At which order in the interaction does each density-matrix bound fail? Dimethylzinc (CH₃ZnCH₃), (4e, 6o)

The model geometry is D3d, with these bond lengths in Å: each Zn–C 2.04; C1–H1, C1–H2, C1–H3, C2–H4, C2–H5, C2–H6 1.09. Angles: C1–Zn–C2 180°, H1–C1–Zn 112°. Dihedrals: H1–C1–C2–H4 −60°, H2–C1–C2–H4 180°. H is the Coulomb Hamiltonian of 4 electrons in the 6 active orbitals of a ¹Ag CASSCF/cc-pVDZ solution, with 22 inner orbitals (9 ag, 3 bg, 3 au, 7 bu) kept full. The orbitals listed are the canonical Hartree–Fock orbitals of this H. This finite model is defined by its integrals in double precision, and its lower bounds say nothing about the continuum.

Orbitals (C2h labels; main atomic weights):
1 (ag): σ(Zn–C); C 2p 45%, Zn 4s 43%
2 (bu): σ(Zn–C); C 2p 70%, C 2s 20%
3 (au): on Zn; Zn 4p 61%, H2/H3/H4/H6 1s 10%, non-valence 24%
4 (bu): on Zn; Zn 4p 61%, H1/H5 1s 7%, non-valence 24%
5 (ag): σ*(Zn–C); Zn 4s 52%, C 2p 30%
6 (bu): σ*(Zn–C); Zn 4p 67%, non-valence 23%

The determinant Φ with occupations |220000⟩ lies at −1857.0523 hartree. E is H's lowest singlet eigenvalue, in millihartree (mEh) from there, and −E will be called the correlation energy. Now let F be Φ's Fock operator and H(λ) = F + λ(H − F), with integrals again in double precision. E(λ) is its lowest singlet eigenvalue minus ⟨Φ|H(λ)|Φ⟩. How do the lower bounds on E(λ)/λ² depend on λ?

Energy bounds are rounded outwards (lower ones down, upper ones up). The gaps and percentages that follow come from the printed numbers, and are rounded up where marked ≤.

⟨H⟩ is linear in the one- and two-electron density matrices (the moments), so its minimum under conditions that every state obeys is a lower bound, here certified in interval arithmetic. The minimizing moments are called the optimum. With annihilators a, occupations n = a†a and their total N, ⟨B†B⟩ ≥ 0 for any linear combination B of monomials aa (D), a†a† (Q) or a†a (G). For aaa (T1) or a†aa (T2), the three-electron terms cancel in ⟨B†B + BB†⟩ ≥ 0. The moments are spin-invariant, and obey the sum rules ⟨X(N − 4)⟩ = ⟨XS_z⟩ = 0 for X = 1 or a†a.

The orbital energies are −474, −396, 301, 301, 357, 754 mEh. As λ → 0, E/λ² tends to the MP2 energy. In it, moving electrons i,j → a,b gives −c(x² + y² − xy)/Δ, with the repulsion integrals x = (i,a|j,b) and y = (i,b|j,a), the rise Δ in orbital energies, and c = 1, 2 or 4 orderings of the indices. The largest terms are:
1,2 → 5,6: (1,5|2,6) = −64 and (1,6|2,5) = −56, so −4×(64² + 56² − 64×56)/1981 = −7.4
2,2 → 5,5: (2,5|2,5) = 90, so −90²/1506 = −5.4
1,1 → 5,5: (1,5|1,5) = 69, so −69²/1662 = −2.9
2,2 → 6,6: (2,6|2,6) = 65, so −65²/2300 = −1.8
1,1 → 3,3: (1,3|1,3) = 44, so −44²/1550 = −1.2
1,1 → 4,4: (1,4|1,4) = 44, so −44²/1550 = −1.2
1,1 → 6,6: (1,6|1,6) = 47, so −47²/2456 = −0.9
From unrounded integrals, all terms add up to −21.51 (uncertified).

Bounds on E/λ², from above by the numerically exact full-CI state Ψ, with each gap as a share of that correlation energy. Pauli caps each spin orbital at one electron, and – was not solved.
λ | weight of Φ | upper | D+Pauli | DQ | DG | DQG | DQG+T1 | DQG+T1+T2
1/32 | 0.99999 | −21.7392 | −20239 (92999%) | −35.63 (64%) | −22.070 (1.5%) | −22.051 (1.4%) | −21.8325 (0.43%) | –
1/16 | 0.99995 | −21.9782 | −10179 (46214%) | −35.86 (63%) | −22.332 (1.6%) | −22.294 (1.4%) | −22.0683 (0.41%) | –
1/8 | 0.9998 | −22.4730 | −5149 (22812%) | −36.33 (62%) | −22.877 (1.8%) | −22.800 (1.5%) | −22.5576 (0.38%) | −22.4731 (≤ 0.00045%)
1/4 | 0.9991 | −23.5365 | −2636 (11100%) | −37.32 (59%) | −24.052 (2.2%) | −23.901 (1.5%) | −23.6151 (0.33%) | −23.5366 (≤ 0.00043%)
1/2 | 0.9955 | −26.0165 | −1383 (5216%) | −39.57 (52%) | −26.816 (3.1%) | −26.512 (1.9%) | −26.1173 (0.39%) | −26.0167 (≤ 0.00077%)
1 | 0.971 | −33.1148 | −769 (2222%) | −45.97 (39%) | −34.853 (5.2%) | −34.204 (3.3%) | −33.353 (0.72%) | −33.1168 (0.0060%)
2 | 0.207 | −86.6708 | −497 (473%) | −224.3 (159%) | −88.306 (1.9%) | −88.219 (1.8%) | −87.381 (0.82%) | −86.6964 (0.030%)
−1/2 | 0.9978 | −18.3750 | −727 (3856%) | −33.44 (82%) | −18.681 (1.7%) | −18.675 (1.6%) | −18.5189 (0.78%) | −18.3751 (≤ 0.00055%)
−1 | 0.993 | −16.0723 | −396 (2364%) | −33.46 (108%) | −16.379 (1.9%) | −16.369 (1.8%) | −16.2504 (1.1%) | −16.0730 (0.0044%)
seconds at λ = 1 | – | – | 0.02 | 0.04 | 0.06 | 0.08 | 0.1 | 0.5

If a gap in E goes as λᵖ, then doubling λ multiplies the gap in E/λ² by 2ᵖ⁻².
conditions | λ | p
D+Pauli | 1/32 to 1/16 | 2 + log₂(10157.0218/20217.2608) = 1.0
DQ | 1/32 to 1/16 | 2 + log₂(13.8818/13.8908) = 2.0
DG | 1/32 to 1/16 | 2 + log₂(0.3538/0.3308) = 2.1
DQG | 1/32 to 1/16 | 2 + log₂(0.3158/0.3118) = 2.0
DQG+T1 | 1/32 to 1/16 | 2 + log₂(0.0901/0.0933) = 1.9
To judge by these couplings: D+Pauli fails already at first order; DQ, DG, DQG and DQG+T1 get the second-order (MP2) term wrong; DQG+T1+T2 is too tight to measure.

An eigenvalue is the least value of a condition's mean square over B with coefficients of norm 1. These are uncertified, like the moments below (– if above −10⁻⁵).
λ | 1/8 | 1/4 | 1/2 | 1 | 2 | −1/2 | −1
G at the DQ optimum | −0.00067 | −0.0028 | −0.012 | −0.050 | −0.77 | −0.0074 | −0.023
T1 at the DQG optimum | – | −0.00004 | −0.00021 | −0.0016 | −0.013 | −0.00010 | −0.00034
T2 at the DQG optimum | −0.00002 | −0.00009 | −0.00050 | −0.0042 | −0.040 | −0.00025 | −0.00088

At λ = 1/4, the DQ optimum violates G, for example on orbitals 1, 2 [σ(Zn–C)]. Take B₁ = a†₁↑a₂↓ and B₂ = a†₂↑a₁↓.
rounded mean of | Ψ | DQ
B₁†B₁ = (1−n₁↑)n₂↓ = n₂↓ − n₁↑n₂↓ | 0.0003 | 0.0000
B₂†B₂ = n₁↓(1−n₂↑) = n₁↓ − n₁↓n₂↑ | 0.0004 | 0.0000
B₁†B₂ = a†₂↓a₁↑a†₂↑a₁↓ = −a†₂↑a†₂↓a₁↓a₁↑ | −0.0003 | −0.0006
In the last column B₁ has a mean square of about zero, which by Cauchy–Schwarz leaves no room for such a cross term. For B = B₁ + B₂, ⟨B†B⟩ = 0.0000 + 0.0000 − 2×0.0006 = −0.0012, against 0.0001 in Ψ.

At λ = 1/4, the DQG optimum violates T1, for example on orbitals 1, 2 [σ(Zn–C)] and 5 [σ*(Zn–C)]. Take B₁ = a₅↑a₂↓a₁↑ and B₂ = a₅↓a₂↑a₁↑ (braces are anticommutators).
rounded mean of | Ψ | DQG
{B₁†, B₁} = n₁↑n₂↓n₅↑ + (1−n₁↑)(1−n₂↓)(1−n₅↑) = 1 − n₁↑ − n₂↓ − n₅↑ + n₁↑n₂↓ + n₁↑n₅↑ + n₂↓n₅↑ | 0.000125 | 0.000044
{B₂†, B₂} = n₁↑n₂↑n₅↓ + (1−n₁↑)(1−n₂↑)(1−n₅↓) | 0.000003 | −0.000008
{B₁†, B₂} = [n₁↑ + (1−n₁↑)]a†₂↓a†₅↑a₅↓a₂↑ = a†₂↓a†₅↑a₅↓a₂↑ | 0.000018 | 0.000044
The last column's −0.000008 for B₂ is already impossible, and the cross term makes it worse. For B = B₁ − B₂, ⟨B†B + BB†⟩ = 0.000044 − 0.000008 − 2×0.000044 = −0.000052, against 0.000092 in Ψ.

At λ = 1/4, the DQG optimum violates T2, for example on orbitals 1, 2 [σ(Zn–C)] and 5, 6 [σ*(Zn–C)]. Take B₁ = a†₁↓a₆↑a₂↑ and B₂ = a†₁↓a₅↑a₁↑.
rounded mean of | Ψ | DQG
{B₁†, B₁} = (1−n₁↓)n₂↑n₆↑ + n₁↓(1−n₂↑)(1−n₆↑) = n₁↓ − n₁↓n₂↑ − n₁↓n₆↑ + n₂↑n₆↑ | 0.000328 | 0.000361
{B₂†, B₂} = n₁↑(1−n₁↓)n₅↑ + (1−n₁↑)n₁↓(1−n₅↑) | 0.000125 | 0.000049
{B₁†, B₂} = [(1−n₁↓) + n₁↓]a†₂↑a†₆↑a₅↑a₁↑ = a†₂↑a†₆↑a₅↑a₁↑ | 0.000173 | 0.000160
In the last column the cross term's size exceeds the Cauchy–Schwarz limit √(0.000361×0.000049) = 0.000133. For B = B₁ − 2B₂, ⟨B†B + BB†⟩ = 0.000361 + 4×0.000049 − 4×0.000160 = −0.000083, against 0.000136 in Ψ.

At λ = 2, the DQ optimum violates G, for example on orbitals 1 [σ(Zn–C)] and 5 [σ*(Zn–C)]. Take B₁ = a†₁↑a₅↓ and B₂ = a†₅↑a₁↓.
rounded mean of | Ψ | DQ
B₁†B₁ = (1−n₁↑)n₅↓ = n₅↓ − n₁↑n₅↓ | 0.060 | 0.121
B₂†B₂ = n₁↓(1−n₅↑) = n₁↓ − n₁↓n₅↑ | 0.267 | 0.107
B₁†B₂ = a†₅↓a₁↑a†₅↑a₁↓ = −a†₅↑a†₅↓a₁↓a₁↑ | −0.118 | −0.312
In the last column the cross term's size exceeds the Cauchy–Schwarz limit √(0.121×0.107) = 0.114. For B = B₁ + B₂, ⟨B†B⟩ = 0.121 + 0.107 − 2×0.312 = −0.396, against 0.091 in Ψ.

The DQ gap is 7.4 times the DG gap with repulsion (λ = 1), and 57 times it with attraction (λ = −1).